Is there a complete gap above band 1 of a body-centred tetragonal lattice with space group I4/mmm?

An atom in the infinite continuum has H = −∇² + V with

V = 3 (cos x cos z + cos y cos z).

The coordinates are the phases bᵢ·r of the conventional cell's reciprocal basis, so ∇² = ∂x² + ∂y² + 1.5∂z², with energies in units of ħ²b₁²/2m. Reciprocal vectors G = (h, j, l) have integer entries with h + j + l even, and |G|² = h² + j² + 1.5l². Bound Δ = min E₂(k) − max E₁(k), over the whole Brillouin zone of the primitive cell.

Bounds are rounded outwards (lower ones down, upper ones up), and squared distances are rounded up. Percentages and bounds on Δ come from the printed numbers, unless marked “before rounding” or “by slope”.

Term by term, V ≥ v = −(3×2) = −6. Treated as separate oscillators (uncertified), the wells give Δ ≈ 2.5.

well at (in units of π) | per primitive cell | V | curvatures κ | quanta √(2κ) | lowest level
(0, 0, 1) | 1 | −6.00 | 3.00, 3.00, 9.00 | 2.45, 2.45, 4.24 | −1.43

Symmetry and time reversal leave 1/16 of the zone, a polyhedron with corners Γ = (0, 0, 0), (1/2, 1/2, 0), (1/2, 1/2, 1/2), (1, 0, 0), (1, 0, 1/6) and (0, 0, 5/6), where |k|² ≤ 25/24. Plane waves up to a cutoff give upper bounds. On the rest H(k) ≥ d(G) = (|G| − |k|max)² − 6. If every d exceeds 0.2, subtracting Σ V|G⟩⟨G|V/(d − 0.2) over them (Schur) gives a lower matrix, whose levels below 0.2 are lower bounds at every k. Where a coarse search puts the edges, the two matrices give:

G² up to | waves | least d | E₁ at (1, 0, 0) | E₂ at (1/2, 1/2, 0)
6.5 | 35 | (√8 − 1.02)² − 6 ≈ −2.7 | ≤ −1.61, no lower bound | ≤ −0.18, no lower bound
10.5 | 71 | (√14 − 1.02)² − 6 ≈ 1.4 | [−2.14, −1.86] | [−0.53, −0.28]
18.5 | 159 | (√20 − 1.02)² − 6 ≈ 5.9 | [−1.8898, −1.8871] | [−0.3164, −0.3152]

With 159 waves, the symmetry points and corners show that Δ ≤ −0.31 + 1.89 = 1.58:

k | levels for V = 0 | E₁ | E₂
Γ | 0, 2 (×4) | [−1.96, −1.95] | [0.08, 0.09]
(1/2, 1/2, 0) | 1/2 (×2) | [−1.92, −1.91] | [−0.32, −0.31]
(1/2, 0, 1/2) | 5/8 (×2) | [−1.92, −1.91] | [−0.15, −0.13]
(1/2, 1/2, 1/2) | 7/8 (×4) | [−1.92, −1.91] | [−0.13, −0.12]
(1, 0, 0) | 1 (×4) | [−1.89, −1.88] | [−0.16, −0.15]
(1, 0, 1/6) | 25/24 (×5) | [−1.90, −1.89] | [−0.15, −0.13]

In between, use that H(k) − |k|² is affine in k. Cut the domain into eight cells and freeze the lowest state of each centre. Its energy is at least E₁ and convex in k, so the corners prove E₁ ≤ −1.60:

corners (worst 6 cells) | top Ritz value there
Γ, (1/2, 1/2, 0), (1, 0, 0), (1/2, 0, 1/12) | −1.70, −1.77, −1.60, −1.89
Γ, (1/2, 1/2, 0), (1/2, 1/2, 1/2), (1/2, 0, 1/12) | −1.73, −1.80, −1.63, −1.84
Γ, (1/2, 1/2, 1/2), (1/2, 0, 1/12), (1/2, 0, 1/2) | −1.70, −1.66, −1.84, −1.80
Γ, (1/2, 1/2, 1/2), (1/2, 0, 1/2), (0, 0, 5/12) | −1.70, −1.66, −1.79, −1.85
(1/2, 0, 1/12), (1/2, 1/2, 0), (1/2, 1/2, 1/2), (1, 0, 1/6) | −1.81, −1.78, −1.69, −1.68
(0, 0, 5/12), (1/2, 1/2, 1/2), (1/2, 0, 1/2), (0, 0, 5/6) | −1.81, −1.70, −1.83, −1.70

For E₂, cut the domain afresh, and in each cell add to the lower matrix a large multiple of the projector on the centre's lowest state. That has rank one, so the least eigenvalue μ is still at most E₂. For any point c, μ − |k − c|² is concave in k, so its least value at the corners bounds the whole cell. With rounded entries this gives E₂ ≥ −0.49:

corners (worst 6 cells) | μ there | c | squared distance to c | least difference
Γ, (1/2, 1/2, 1/2), (1/2, 0, 1/2), (0, 0, 5/6) | 0.00, −0.32, −0.21, −0.22 | (0.22, 0.22, 0.5) | 0.48, 0.16, 0.13, 0.27 | −0.49
(1/2, 0, 1/12), (1/2, 1/2, 0), (1/2, 1/2, 1/2), (1, 0, 1/6) | −0.20, −0.33, −0.20, −0.33 | (0.73, 0.27, 0.16) | 0.14, 0.15, 0.28, 0.15 | −0.48
(1/2, 0, 0), (1/2, 1/2, 0), (1, 0, 0), (1/2, 0, 1/12) | −0.18, −0.36, −0.32, −0.18 | (0.73, 0.27, 0) | 0.13, 0.11, 0.15, 0.14 | −0.47
Γ, (1/2, 1/2, 0), (1/2, 0, 0), (1/2, 0, 1/12) | −0.04, −0.45, −0.18, −0.18 | (0.45, 0.45, 0) | 0.41, 0.01, 0.21, 0.22 | −0.46
(1/2, 0, 1/12), (1/2, 1/2, 1/2), (1, 0, 1/6), (1/2, 0, 1/2) | −0.19, −0.27, −0.29, −0.15 | (0.76, 0.24, 0.33) | 0.22, 0.18, 0.16, 0.17 | −0.45
Γ, (1/2, 1/2, 0), (1/2, 1/2, 1/2), (1/2, 0, 1/12) | −0.09, −0.40, −0.23, −0.18 | (0.4, 0.4, 0.14) | 0.35, 0.05, 0.22, 0.18 | −0.45

Conversely, E₁ ≥ −1.8898 at (1, 0, 0) and E₂ ≤ −0.3152 at (1/2, 1/2, 0), so Δ ≤ 1.5746. The slack is the distance to that, as a share of its size. Now bisect the worst cell repeatedly, each half keeping its parent's bound if that is better. Here the corner values and distances aren't rounded. For comparison, the last column uses only that √(E + 6) has slope at most 1 in k, with at least as many cells.

cells | max E₁ ≤ | min E₂ ≥ | Δ ≥ | slack | time | Δ ≥, by slope
3 + 3 | −1.43 | −0.80 | 0.63 | 60% | 85 ms | −4.31
8 + 8 | −1.60 | −0.48 | 1.12 | 29% | 0.3 s | −2.86
40 + 40 | −1.80 | −0.35 | 1.45 | 7.9% | 1.6 s | −1.09
200 + 200 | −1.874 | −0.317 | 1.557 | 1.1% | 7.6 s | 0.07
800 + 200 | −1.8870 | −0.3165 | 1.5705 | 0.26% | 13 s | 0.69

So 1.5705 ≤ Δ ≤ 1.5746, and the gap is complete. Before rounding, the cutoff's uncertainty in the two levels behind the upper bound makes up 96% of this interval. Discarding the cells whose bounds rule them out puts the minimum within 0.13 of (1/2, 1/2, 0), up to symmetry. The oscillator estimate is about 1.6 times the gap.

The same proof at other depths gives:

V scaled by | max E₁ | min E₂ | Δ
0.25 | [0.57, 0.58] | [0.45, 0.46] | [−0.13, −0.11]
0.5 | [−0.16, −0.14] | [0.32, 0.33] | [0.46, 0.49]
0.75 | [−0.99, −0.97] | [0.07, 0.08] | [1.04, 1.07]
1 | [−1.8898, −1.8870] | [−0.3165, −0.3152] | [1.5705, 1.5746]

The gap opens between 0.25 and 0.5 times this depth.